Two-electron density-matrix bounds for YH₂, (5e, 8o)

The model geometry is C2v, with these bond lengths in Å: each Y–H 1.96. Angle: H1–Y–H2 113°. H is the Coulomb Hamiltonian of 5 electrons in the 8 natural orbitals of a ²A₁ CASSCF/def2-SVP (core potential on Y) solution, with 4 inner orbitals (2 a₁, 1 b₁, 1 b₂) kept full. This finite model is defined by its integrals in double precision, and its lower bounds say nothing about the continuum.

Orbitals (C2v labels; main atomic weights; outer means beyond the valence shells):
1 (a₁): σ(Y–H); H 1s 72%, Y 5s 16%
2 (b₂): σ(Y–H); H 1s 72%, Y 4d 24%
3 (a₁): on Y; Y 5s 56%, Y 4d 27%, non-valence 15%
4 (a₁): σ*(Y–H); Y 5s 25%, H 1s 23%, Y 4d 23%, non-valence 29%
5 (b₂): partly outer
6 (a₂), 7 (b₁): outer H p
8 (a₁): outer

The determinant Φ with occupations |22100000⟩ and unpaired spins up lies at −38.9678 hartree. E is H's lowest doublet eigenvalue, in millihartree (mEh) from there, and −E will be called the correlation energy. How closely does each positivity condition bound E, and what does it forbid?

Energy bounds are rounded outwards (lower ones down, upper ones up). The gaps and percentages that follow come from the printed numbers, and are rounded down where marked ≥.

⟨H⟩ is linear in the one- and two-electron density matrices (the moments), so its minimum under conditions that every state obeys is a lower bound, here certified in interval arithmetic. The minimizing moments are called the optimum. With annihilators a, occupations n = a†a and their total N, ⟨B†B⟩ ≥ 0 for any linear combination B of monomials aa (D), a†a† (Q) or a†a (G). For aaa (T1) or a†aa (T2), the three-electron terms cancel in ⟨B†B + BB†⟩ ≥ 0. With S_z = S = 1/2, the sum rules are ⟨X(N↑ − 3)⟩ = ⟨X(N↓ − 2)⟩ = ⟨XS₊⟩ = 0 for X = 1 or a†a. They fix 3 ↑↑, 6 ↑↓ and 1 ↓↓ electron pairs, and 10, 30 and 15 hole pairs. The 840 distinct moments fill blocks of these sizes.
operators | A₁ | A₂ | B₁ | B₂
D, Q, ΔS_z = 0 | 22 | 12 | 12 | 18
D, Q, ΔS_z = ±1 | 7 | 6 | 6 | 9
G, ΔS_z = 0 | 44 | 24 | 24 | 36
G, ΔS_z = ±1 | 22 | 12 | 12 | 18
T1, ΔS_z = ±1/2 | 58 | 52 | 52 | 62
T1, ΔS_z = ±3/2 | 10 | 15 | 15 | 16
T2, ΔS_z = ±1/2 | 206 | 164 | 164 | 202
T2, ΔS_z = ±3/2 | 58 | 52 | 52 | 62

H couples Φ by V = 125 mEh to a function with occupations |11111000⟩ that lies Δ = 1630 above it, so those two alone reach about Δ/2 − √(V² + Δ²/4) = −9.5. Full CI (264 ²A₁ functions) gives a state Ψ with the leading weights |22100000⟩ 0.972, |11111000⟩ 0.0099, |20120000⟩ 0.0030, |20102000⟩ 0.0029, |02120000⟩ 0.0026, |11100110⟩ 0.0022 and occupations 1.974, 1.970, 1.000, 0.023, 0.021, 0.005, 0.004, 0.003. Ψ proves E ≤ −39.8275 and is numerically exact, so a lower bound's gap to that is its own slack. Among cheaper upper bounds, CISD (58 functions) gives −39.25, CISDT (158 functions) gives −39.29 and CISDTQ (243 functions) gives −39.8275, with excitations counted by orbital occupations.

In the ladder, Pauli caps each spin orbital at one electron. An eigenvalue is the least value of a condition's mean square over B with coefficients of norm 1, and the last column has those below −10⁻⁵ of the next two conditions, at each optimum.
conditions | E ≥ | gap | gap over −E | seconds | eigenvalues
D | −1337 | 1297.1725 | 3257% | 0.6 | Q −1.5, G −3.8
D+Pauli | −813 | 773.1725 | 1941% | 0.5 | Q −1.0, G −2.0
DQ | −58.75 | 18.9225 | 48% | 0.9 | G −0.073, T1 −0.035
DG | −41.052 | 1.2245 | 3.1% | 1 | Q −0.0031, T1 −0.0047
DQG | −40.754 | 0.9265 | 2.3% | 1.1 | T1 −0.0015, T2 −0.0031
DQG+T1 | −40.284 | 0.4565 | 1.1% | 2.0 | T2 −0.0014
DQG+T2 | −39.8316 | 0.0041 | 0.010% | 13 | –
DQG+T1+T2 | −39.8316 | 0.0041 | 0.010% | 13 | –

D alone lets orbital 2 [σ(Y–H)] hold 2.39 electrons, and Pauli closes 40% of the D gap.

The D+Pauli optimum violates Q, for example on orbitals 1, 2 [σ(Y–H)]. Take B₁ = a†₂↑a†₂↓ and B₂ = a†₁↑a†₁↓.
rounded mean of | Ψ | D+Pauli
B₁†B₁ = (1−n₂↑)(1−n₂↓) = 1 − n₂↑ − n₂↓ + n₂↑n₂↓ | 0.008 | 0.459
B₂†B₂ = (1−n₁↑)(1−n₁↓) = 1 − n₁↑ − n₁↓ + n₁↑n₁↓ | 0.006 | 0.429
B₁†B₂ = a₂↓a₂↑a†₁↑a†₁↓ = a†₁↑a†₁↓a₂↓a₂↑ | 0.007 | −1.326
For B = B₁ + B₂, the last column gives ⟨B†B⟩ = 0.459 + 0.429 − 2×1.326 = −1.764, against 0.028 in Ψ. In all, Q closes 98% of the D+Pauli gap. Imposing this 2×2 block alone gives E ≥ −607, or 27% of the gain from Q. All of Q on these 2 orbitals gives E ≥ −344, or 62% of that gain.

The DQ optimum violates G, for example on orbitals 1, 2 [σ(Y–H)]. Take B₁ = a†₂↑a₁↓ and B₂ = a†₁↑a₂↓.
rounded mean of | Ψ | DQ
B₁†B₁ = n₁↓(1−n₂↑) = n₁↓ − n₁↓n₂↑ | 0.008 | −0.005
B₂†B₂ = (1−n₁↑)n₂↓ = n₂↓ − n₁↑n₂↓ | 0.006 | −0.005
B₁†B₂ = a†₁↓a₂↑a†₁↑a₂↓ = −a†₁↑a†₁↓a₂↓a₂↑ | −0.007 | −0.014
The last column's −0.005 for B₁ is already impossible, and the cross term makes it worse. For B = B₁ + B₂, ⟨B†B⟩ = −0.005 − 0.005 − 2×0.014 = −0.038, against 0.000 in Ψ. In all, G closes 95% of the DQ gap. Imposing this 2×2 block alone gives E ≥ −55.49, or 18% of the gain from G. All of G on these 2 orbitals gives E ≥ −53.16, or 31% of that gain.

Q closes 24% of the DG gap. Its eigenvalue −0.0031 at that optimum belongs to B = 0.64 a†₁↓a†₂↑ − 0.61 a†₁↑a†₂↓ − 0.23 a†₂↓a†₄↑ + 0.21 a†₂↑a†₄↓ − 0.20 a†₁↓a†₅↑ + …

The DQG optimum violates T1, for example on orbitals 1, 2 [σ(Y–H)], 3 [on Y], 4 [σ*(Y–H)] and 5 [partly outer]. Take B₁ = a₄↑a₃↑a₁↑ and B₂ = a₅↑a₃↑a₂↑ (braces are anticommutators).
rounded mean of | Ψ | DQG
{B₁†, B₁} = n₁↑n₃↑n₄↑ + (1−n₁↑)(1−n₃↑)(1−n₄↑) = 1 − n₁↑ − n₃↑ − n₄↑ + n₁↑n₃↑ + n₁↑n₄↑ + n₃↑n₄↑ | 0.00584 | 0.00409
{B₂†, B₂} = n₂↑n₃↑n₅↑ + (1−n₂↑)(1−n₃↑)(1−n₅↑) | 0.00439 | 0.00327
{B₁†, B₂} = [n₃↑ + (1−n₃↑)]a†₁↑a†₄↑a₅↑a₂↑ = a†₁↑a†₄↑a₅↑a₂↑ | −0.00506 | −0.00378
In the last column the cross term's size exceeds the Cauchy–Schwarz limit √(0.00409×0.00327) = 0.00366. For B = B₁ + B₂, ⟨B†B + BB†⟩ = 0.00409 + 0.00327 − 2×0.00378 = −0.00020, against 0.00011 in Ψ. In all, T1 closes 51% of the DQG gap. Imposing this 2×2 block alone gains next to nothing. All of T1 on these 5 orbitals gives E ≥ −40.746, or 1.7% of the gain from T1.

The DQG optimum violates T2, for example on orbitals 4 [σ*(Y–H)], 5 [partly outer] and 6, 7 [outer H p]. Take B₁ = a†₇↑a₅↓a₄↓ and B₂ = a†₇↑a₇↓a₆↓.
rounded mean of | Ψ | DQG
{B₁†, B₁} = n₄↓n₅↓(1−n₇↑) + (1−n₄↓)(1−n₅↓)n₇↑ = n₇↑ + n₄↓n₅↓ − n₄↓n₇↑ − n₅↓n₇↑ | 0.00232 | 0.00280
{B₂†, B₂} = n₆↓(1−n₇↑)n₇↓ + (1−n₆↓)n₇↑(1−n₇↓) | 0.00001 | −0.00004
{B₁†, B₂} = [(1−n₇↑) + n₇↑]a†₄↓a†₅↓a₇↓a₆↓ = a†₄↓a†₅↓a₇↓a₆↓ | 0.00000 | −0.00068
The last column's −0.00004 for B₂ is already impossible, and the cross term makes it worse. For B = B₁ + 3B₂, ⟨B†B + BB†⟩ = 0.00280 − 9×0.00004 − 6×0.00068 = −0.00164, against 0.00241 in Ψ. In all, T2 closes 99.6% of the DQG gap. Imposing this 2×2 block alone gains next to nothing. All of T2 on these 4 orbitals gives E ≥ −40.744, or 1.1% of the gain from T2.

The DQG+T1 optimum violates T2, for example on orbitals 1, 2 [σ(Y–H)]. For B = a†₂↑a₂↓a₁↓, {B†, B} = n₁↓(1−n₂↑)n₂↓ + (1−n₁↓)n₂↑(1−n₂↓) = n₂↑ − n₁↓n₂↑ + n₁↓n₂↓ − n₂↑n₂↓ has the mean 0.00008 in Ψ, but −0.00017 in that optimum. In all, T2 closes 99.1% of the DQG+T1 gap. Imposing this inequality alone gains next to nothing. All of T2 on these 2 orbitals gains next to nothing.

The optima's moments, here and above, are uncertified. In this selection, n with no arrow counts both spins, and S is an orbital's spin.
rounded mean of | Ψ | DQG+T1+T2 | DQG+T1 | DQG | DQ
n₁ | 1.974 | 1.974 | 1.973 | 1.973 | 1.972
n₂ | 1.970 | 1.970 | 1.970 | 1.969 | 1.965
n₃ | 1.000 | 1.000 | 1.000 | 1.000 | 0.995
n₄ | 0.023 | 0.023 | 0.024 | 0.024 | 0.025
n₅ | 0.021 | 0.021 | 0.021 | 0.022 | 0.022
n₆ | 0.005 | 0.005 | 0.005 | 0.005 | 0.007
n₇ | 0.004 | 0.004 | 0.005 | 0.005 | 0.007
n₈ | 0.003 | 0.003 | 0.003 | 0.004 | 0.008
a†₄↑a†₄↓a₂↓a₂↑ | −0.055 | −0.055 | −0.049 | −0.048 | −0.064
a†₅↑a†₅↓a₂↓a₂↑ | −0.054 | −0.054 | −0.060 | −0.061 | −0.077
a†₄↑a†₄↓a₁↓a₁↑ | −0.051 | −0.051 | −0.057 | −0.058 | −0.068
S₁·S₂ | −0.009 | −0.009 | −0.008 | −0.006 | −0.006
S₄·S₅ | −0.008 | −0.008 | −0.007 | −0.007 | −0.006

So −39.8316 ≤ E ≤ −39.8275. CISD provably holds at least 39.25/40.754 ≥ 96.3% of the correlation energy by DQG, and 39.25/39.8316 ≥ 98.5% by DQG+T1+T2.